Bazley's bounds for two anyons with statistics parameter 1/4 in a trap, with dipolar repulsion

Two anyons in a plane gain the phase exp(iπα), α = 1/4, on exchange, and their wavefunction vanishes at contact. They have H = ½(p₁² + p₂² + r₁² + r₂²) + V in oscillator units, with V = 20/r³ at distance r. E is the lowest level with relative angular momentum α and an unexcited centre of mass.

Bounds are rounded outwards (lower ones down, upper ones up). Gaps come from the printed numbers.

Write the state as f(r) times the free r^(1/4) exp(−r²/4). On f, H = 9/4 + K + V, and means ⟨…⟩ have the weight r^(3/2) exp(−r²/2). Here Krᵏ = k rᵏ − k(k + 1/2) rᵏ⁻², so Kr² = −5 + 2r². ⟨Krᵏ⟩ = 0 and ⟨r⟩ = μ = √2 Γ(7/4)/Γ(5/4) ≈ 1.433966 give ⟨r²⟩ = 5/2, ⟨r³⟩ = (7/2)μ, ⟨r⁴⟩ = 45/4, ⟨r⁵⟩ = (77/4)μ and ⟨r⁷⟩ = (1155/8)μ.

K has eigenfunctions f₀ = 1 and f₁ = 1 − (2/5)r², at 0 and 2, and ⟨f₁²⟩ = ⟨1 − (4/5)r² + (4/25)r⁴⟩ = 1 − 2 + 9/5 = 4/5. If P projects on the first n, Schwarz's inequality gives Bazley's V ≥ P(PV⁻¹P)⁻¹P. K plus this smaller operator is an n × n matrix with all other levels untouched, so its levels are lower bounds. V⁻¹ = r³/20 needs
⟨f₀|r³|f₀⟩ = ⟨r³⟩ = (7/2)μ
⟨f₀|r³|f₁⟩ = ⟨r³ − (2/5)r⁵⟩ = (7/2)μ − (77/10)μ = −(21/5)μ
⟨f₁|r³|f₁⟩ = ⟨r³ − (4/5)r⁵ + (4/25)r⁷⟩ = (7/2)μ − (77/5)μ + (231/10)μ = (56/5)μ.
Normalized, V⁻¹ ≈ [[0.2509, −0.3367], [−0.3367, 1.004]], which is inverted before rounding.
n = 1 gives the level 20/((7/2)μ) ≈ 3.985, but f₁ stays at 2, so only E − 9/4 ≥ 2.
For n = 2, inverting and adding K gives [[7.245, 2.430], [2.430, 3.811]], with lowest eigenvalue 5.528 − √(1.717² + 2.430²) ≈ 2.553 < 4, so E − 9/4 ≥ 2.552.

Against the weight's r^(3/2), ⟨r⁻³⟩ diverges, so first-order theory gives no upper bound. Here are the bounds on E − 9/4, with gaps relative to V's shift of this level, about 2.71.
n | lower | below the final upper bound
1 | 2.000 | 26%
2 | 2.552 | 5.8%
4 | 2.695 | 0.48%
8 | 2.70771 | 0.012%
16 | 2.7080156 | 0.00030%
32 | 2.7080214 | 9.0×10⁻⁵%
The last step divides the gap by 0.00030/(9.0×10⁻⁵) ≈ 3.3. Inner projections and Rayleigh–Ritz on 16 powers of r, odd ones included and the trial ones starting at r (90 ms), give 2.708023786 ≤ E − 9/4 ≤ 2.708023831. Altogether 4.958023786 ≤ E ≤ 4.958023831.